Certifying the spin gap of a seven-site cluster with 13 bonds in the Hubbard model

The seven sites have one orbital each, and the 13 bonds are 1–2–…–7, 1–7, 2–5, 2–7, 3–6, 3–7, 4–6 and 5–7. The Hamiltonian is H = −t Σ hᵢⱼ + U Σ nᵢ↑nᵢ↓, where hᵢⱼ = Σσ (c†ᵢσ cⱼσ + h.c.) hops along a bond. Here t = 1 and U = 2, so energies are in units of t.

For four electrons in this finite lattice model, E(S) is the lowest energy with total spin S. Which spin lies lowest, and by how much?

Bounds are rounded outwards (lower ones down, upper ones up). Gaps and percentages come from the rounded numbers.

The one-electron levels are −3.891, −1.285, 0, 0.479, 0.628, 1.648 and 2.422, so four free electrons close a shell below a gap of 1.285. Site by site, the frontier orbitals are (0.55, 0.44, −0.13, −0.50, −0.13, −0.38, 0.27) at −1.285 and (0, 0, 0.71, 0, −0.71, 0, 0) at 0.

S | multiplets | free electrons | E(S) ≤ (numerical eigenvector)
0 | 196 | −10.35 | −9.363
1 | 210 | −9.07 | −8.325
2 | 35 | −4.70 | −4.697

The trial states suggest Δ = E(1) − E(0) ≈ 1.038, but a positive lower bound on Δ needs a lower bound on E(1) above −9.363. We minimize ⟨H⟩ over moments for which ⟨A†B⟩ is a positive semidefinite matrix, and verify the dual solution in interval arithmetic. The sector enters as ⟨A†Z⟩ = 0 for Z = Σnᵢ − 4 and the total Sᶻ − S and S⁺, which annihilate a multiplet's top state. Moments are averaged over the symmetry (3↔5). Rung 0 draws A and B from 1, cᵢσ, nᵢ, nᵢ↑nᵢ↓, cᵢ↑cᵢ↓ and the spins Sᵢ, and each later rung adds a family, all together with adjoints, spin-rotated images and i ↔ j.

rung | added | moments | seconds | E(0) ≥ | E(1) ≥ | Δ ≥ | Δ ≤
0 | – | 123 and 223 | 0.1 | −10.354 | −9.068 | 0.295 | 2.029
1 | nᵢ↓cᵢ↑ on the 7 sites | 170 and 317 | 0.09 | −9.476 | −8.413 | 0.950 | 1.151
2 | Sᶻᵢcⱼ↑ + S⁻ᵢcⱼ↓ on the 13 bonds | 466 and 973 | 0.7 | −9.398 | −8.362 | 1.001 | 1.073
3 | Sᶻᵢcₖ↑ + S⁻ᵢcₖ↓ on the 7 pairs i, k two bonds apart | 713 and 1579 | 3.3 | −9.375 | −8.340 | 1.023 | 1.050
4 | c†ⱼ↓cᵢ↑cᵢ↓ on the 13 bonds | 1211 and 2683 | 7.9 | −9.372 | −8.332 | 1.031 | 1.047
5 | nᵢcⱼ↑ on the 13 bonds | 1845 and 4015 | 30 | −9.365 | −8.326 | 1.037 | 1.040

Rung 0 is the first to prove Δ > 0, and the last bracket is 0.29% as wide as the expected gap. For the other spins, a certified diagonalization gives E(2) ≥ −4.698. So the ground state is a singlet, and these bounds put every other spin at least 1.037 higher. Here the sectors are small enough for verified Cholesky factorizations of H − E. With the numerical eigenvectors they give −9.3636 ≤ E(0) ≤ −9.3635 and −8.3255 ≤ E(1) ≤ −8.3254, so 1.0380 ≤ Δ ≤ 1.0382. The differences of each rung's two lower bounds, 1.063, 1.036, 1.035, 1.040 and 1.039 from rung 1 on, are only estimates. At rung 3, a rotation-invariant mixture with only ⟨S²⟩ ≥ 2 has 713 moments and gives E(1) ≥ −9.047, a loss of 0.707. Keeping Sᶻ = 1 but dropping the condition on S⁺ gives −8.341, a loss of 0.001.

Some uncertified moments at rung 5, beside the symmetry-averaged trial states', are:

moment | S = 0, optimum | S = 0, trial | S = 1, optimum | S = 1, trial
⟨Sᶻ₁⟩ | 0.000 | 0.000 | 0.166 | 0.166
⟨Sᶻ₂⟩ | 0.000 | 0.000 | 0.088 | 0.088
⟨Sᶻ₃⟩ | 0.000 | 0.000 | 0.270 | 0.270
⟨Sᶻ₄⟩ | 0.000 | 0.000 | 0.128 | 0.128
⟨Sᶻ₆⟩ | 0.000 | 0.000 | 0.061 | 0.061
⟨Sᶻ₇⟩ | 0.000 | 0.000 | 0.016 | 0.016
⟨h₁₂⟩ | 1.237 | 1.238 | 0.849 | 0.849
⟨h₁₇⟩ | 0.991 | 0.992 | 0.729 | 0.729
⟨h₂₃⟩ | 0.391 | 0.391 | 0.486 | 0.486
⟨h₂₇⟩ | 1.172 | 1.173 | 0.945 | 0.945
⟨h₃₄⟩ | 0.757 | 0.758 | 0.612 | 0.612
⟨h₃₆⟩ | 0.859 | 0.859 | 0.723 | 0.723
⟨h₃₇⟩ | 0.611 | 0.611 | 0.656 | 0.656
⟨h₄₆⟩ | 1.197 | 1.198 | 0.878 | 0.878
electrons per orbital at −1.285 | 1.947 | 1.948 | 0.995 | 0.995
electrons per orbital at 0.000 | 0.005 | 0.005 | 1.000 | 1.000
electrons per orbital at 0.479 | 0.020 | 0.019 | 0.007 | 0.007
electrons per orbital at 0.628 | 0.030 | 0.030 | 0.005 | 0.005

For other values of U the first rungs give these lower bounds on Δ.

U | E(0) ≤ | E(1) ≤ | difference | rung 1 | rung 2 | rung 3
−8 | −19.553 | −14.541 | 5.012 | 4.239 | 4.507 | 4.657
−2 | −11.835 | −10.081 | 1.754 | 1.644 | 1.697 | 1.730
1 | −9.806 | −8.665 | 1.141 | 1.115 | 1.130 | 1.136
4 | −8.709 | −7.801 | 0.908 | 0.649 | 0.799 | 0.858
8 | −7.947 | −7.163 | 0.784 | 0.222 | 0.524 | 0.645
16 | −7.281 | −6.598 | 0.683 | −0.169 | 0.260 | 0.423